7 repelling beads joined by 10 springs

Classical beads a to g move in a plane. Each of the springs ab, ae, bc, bd, be, cd, ce, cf, cg, ef has the energy r²/2, and each of the 21 pairs of beads adds −ln r, r being their distance. Springs can cross. Enclose the lowest energy E₀.

Bounds are rounded outwards (lower ones down, upper ones up), the best c down, and energies in other dimensions up. Gaps come from the printed bounds.

For any w > 0, −ln r ≥ m(w) − wr²/2 with m = (1 + ln w)/2, and equality at w = 1/r². Giving each pair a weight w leaves Σ m(w) plus a quadratic form in the positions, with the matrix Ω = L − L(w), where L is the springs' graph Laplacian and L(w) that of the weights. So Ω ⪰ 0 proves E₀ ≥ Σ m(w).

Equal weights. The degrees are 2, 4, 5, 2, 4, 2, 1, and det(λ − L) = λ(λ² − 7λ + 9)(λ⁴ − 13λ³ + 55λ² − 86λ + 42). Its lowest nonzero root, 0.9217, must cover the eigenvalue 7w of L(w), so w = 0.1316 (rounded down) and E₀ ≥ −10.80.

Paths. There are 10, 10, 1 pairs at graph distances D = 1, 2, 3. Try w = c/D². By Cauchy–Schwarz a pair's r² is at most D times the sum of r² along a shortest path, so it loads each spring there by c/D, shared equally among such paths. The loads, divided by c, are
cg: 1 + 4/2 + 1/3 = 3.3333
cd cf: 1 + (5/2)/2 = 2.25
bc ce: 1 + 2/2 + (1/2)/3 = 2.1667
ab ae: 1 + (3/2)/2 + (1/2)/3 = 1.9167
bd ef: 1 + (3/2)/2 = 1.75
be: 1 + 1/2 = 1.5
Loads up to 1 keep Ω ⪰ 0, so c ≈ 0.3000. The unrounded c gives m ≈ −0.1020, −0.7951, −1.2006 and E₀ ≥ −10.18. Testing Ω directly allows c = 0.4119, for −6.85.

Free weights. E is convex in the Gram matrix of the beads, so its minimum in 6 dimensions is easy to find, and its unrounded distances give the best w, here rounded down.
pairs | D | r | w | m
ab ae | 1 | 1.393 | 0.515 | 0.1682
bc ce | 1 | 1.454 | 0.472 | 0.1246
bd ef | 1 | 1.306 | 0.586 | 0.2328
be | 1 | 1.130 | 0.783 | 0.3777
cd cf | 1 | 1.485 | 0.453 | 0.1041
cg | 1 | 1.947 | 0.263 | −0.1678
ac | 2 | 2.613 | 0.146 | −0.4621
ad af | 2 | 2.666 | 0.14 | −0.4831
bf de | 2 | 2.226 | 0.201 | −0.3022
bg eg | 2 | 3.335 | 0.0898 | −0.7051
df | 2 | 2.877 | 0.12 | −0.5601
dg fg | 2 | 2.726 | 0.134 | −0.5050
ag | 3 | 4.560 | 0.048 | −1.0183
Ω has the diagonal 0.496, 1.353, 2.741, 0.366, 1.353, 0.366, 0.241, and exact elimination finds only the positive pivots 0.496, 0.879, 2.53, 0.04, 0.01, 0.003. So E₀ ≥ −4.562. Weights of 14 digits (<0.01 s) give −4.536440, and with the best of 150 descents in 2D,
−4.536440 ≤ E₀ ≤ −4.536439.

Relative to the spring energy, which the virial theorem fixes at 10.5, the gap is 60% with equal weights, 54% with paths, 22% with the best c and under 0.0001% with free weights. The relaxed optimum spans 2 dimensions (numerically), with Σx² = 12.1, 4.78 along its principal axes. In 1D the best found is −1.266.